The one-electron bond of charges 0.3 and 0.3, over all distances

In atomic units and in the continuum, h = −∇²/2 − 0.3/r₁ − 0.3/r₂ has the ground-state energy ε when its centres are fixed R apart. Bound E, the least value of ε + 0.09/R.

Final and intermediate bounds are rounded outwards (lower ones down, upper ones up), with their coefficients and those of P rounded in the safe direction. The gap comes from the printed bounds.

1. Local energies at a few distances. Put ξ = (r₁ + r₂)/R, η = (r₂ − r₁)/R, x = η² and ψ = (ξ + c)^σ·e^(−pξ)P(x), with σ = 0.6R/(2p) − 1. Then hψ/ψ + 2p²/R² = (GP/P − f)/(2r₁r₂), where y = 1/(ξ + c),
f = σ[2pc + σ + 1 − 2(p(c² − 1) + cσ)y + (σ − 1)(c² − 1)y²] and GP = (1 − x)(p²P − 2P′ − 4xP″) + 4xP′.
By Barta's inequality, P > 0 and GP ≥ P·max f prove that h is at least −2p²/R². P comes from the power series, and a polynomial is nonnegative on [0, 1] if its coefficients' running sums are.
R = 1.6, p = 0.45: σ = 0.96/0.9 − 1 ≈ 0.066667, and c = 0.95 gives f ≤ 0.1282 − 0.0025y + 0.0061y² ≤ 0.1286 for 0 < y ≤ 1/1.95. P = 1 + 0.036x has GP − 0.1286P = 0.0019 + 0.0161604x − 0.00729x² ≥ 0. So R²ε ≥ −0.405.
R = 2, p = 0.55: σ = 1.2/1.1 − 1 ≈ 0.090909, and c = 0.94 gives f ≤ 0.1932 − 0.0038y + 0.0097y² ≤ 0.1939 for 0 < y ≤ 1/1.94. P = 1 + 0.054x has GP − 0.1939P = 0.0006 + 0.0273644x − 0.016335x² ≥ 0. So R²ε ≥ −0.605.
R = 2.5, p = 0.669: σ = 1.5/1.338 − 1 ≈ 0.12108, and c = 0.93 gives f ≤ 0.2864 − 0.0053y + 0.0144y² ≤ 0.2876 for 0 < y ≤ 1/1.93. P = 1 + 0.079x has GP − 0.2876P = 0.001961 + 0.039075919x − 0.035357319x² ≥ 0. So R²ε ≥ −0.895122.
R = 3.2, p = 0.827: σ = 1.92/1.654 − 1 ≈ 0.16082, and c = 0.926 gives f ≤ 0.4331 − 0.0099y + 0.0193y² ≤ 0.4332 for 0 < y ≤ 1/1.926. P = 1 + 0.125x has GP − 0.4332P = 0.000729 + 0.097412125x − 0.085491125x² ≥ 0. So R²ε ≥ −1.367858.
R = 4.2, p = 1.04: σ = 2.52/2.08 − 1 ≈ 0.21154, and c = 0.9 gives f ≤ 0.653 + 0.004y + 0.032y² ≤ 0.664 for 0 < y ≤ 1/1.9. P = 1 + 0.2x has GP − 0.664P = 0.0176 + 0.20192x − 0.21632x² ≥ 0. So R²ε ≥ −2.1632.
R = 5.5, p = 1.28: σ = 3.3/2.56 − 1 ≈ 0.28906, and c = 0.9 gives f ≤ 1.039 − 0.009y + 0.040y² ≤ 1.046 for 0 < y ≤ 1/1.9. P = 1 + 0.296x + 0.026x² has GP − 1.046P = 0.0004 + 0.0009504x + 0.050436x² − 0.0425984x³ ≥ 0. So R²ε ≥ −3.2768.

2. Between them. R²ε is concave, since in units of R the operator R²h is linear in R. So it lies above its chords, and for U = ε + 0.09/R:
R ≤ 1.3: the united atom gives R²ε ≥ −0.18R², and U ≥ −0.1108.
1.3 to 1.6: R²ε ≥ 0.1326 − 0.336R, so U ≥ 0.1326/R² − 0.246/R ≥ −0.1108, with the minimum at R = 1.3.
1.6 to 2: R²ε ≥ 0.395 − 0.5R, so U ≥ 0.395/R² − 0.41/R ≥ −0.1064, with the minimum at R ≈ 1.93.
2 to 2.5: R²ε ≥ 0.5556 − 0.5803R, so U ≥ 0.5556/R² − 0.4903/R ≥ −0.1082, with the minimum at R ≈ 2.27.
2.5 to 3.2: R²ε ≥ 0.7933 − 0.6754R, so U ≥ 0.7933/R² − 0.5854/R ≥ −0.1080, with the minimum at R ≈ 2.71.
3.2 to 4.2: R²ε ≥ 1.1774 − 0.7954R, so U ≥ 1.1774/R² − 0.7054/R ≥ −0.1057, with the minimum at R ≈ 3.34.
4.2 to 5.5: R²ε ≥ 1.4349 − 0.8567R, so U ≥ 1.4349/R² − 0.7667/R ≥ −0.1013, with the minimum at R = 4.2.
R ≥ 5.5: ε rises with R (Lieb and Simon), so U ≥ −3.2768/5.5² ≥ −0.1084.
The least of these gives E ≥ −0.1108.

3. A trial state at R = 2.4. Take e^(−0.61ξ)Y with Y = 1 + 0.07η². The volume element is (ξ² − η²)dξ dη. So for charges Z₁ and Z₂ and a decay rate w in ξ, ⟨h⟩ = 2⟨w²(ξ² − 1) + (1 − η²)Y′²/Y² − R(Z₁ + Z₂)ξ − R(Z₁ − Z₂)η⟩/(R²⟨ξ² − η²⟩), with separate averages over ξ and η. The weight e^(−1.22ξ) on ξ > 1 gives ⟨ξ⟩ = 111/61 and ⟨ξ²⟩ = 14821/3721. Also
Y² = 1 + 0.14η² + 0.0049η⁴ and (1 − η²)Y′² = 0.0196η² − 0.0196η⁴.
The weight Y² has mean about 1.04765 on |η| < 1, and gives ⟨η²⟩ ≈ 0.34557 and ⟨(1 − η²)Y′²/Y²⟩ = 392/157147. So
⟨h⟩ ≈ 2(0.61²·2.9831 + 0.0024945 − 1.44·1.8197)/(2.4²(3.9831 − 0.34557)), and ⟨h⟩ ≤ −0.1439. Hence E ≤ −0.1439 + 0.09/2.4 = −0.1064.

Result: −0.1108 ≤ E ≤ −0.1064. The gap is 7.2% of the trial state's bond energy, 0.0614. Numerical separation gives −0.1065 (uncertified), 0.0043 above the lower bound and 0.0001 below the upper. Against the separated limit −0.045, the bond is worth between 0.0614 and 0.0658. The weakest stretches start at R = 0 and 1.3.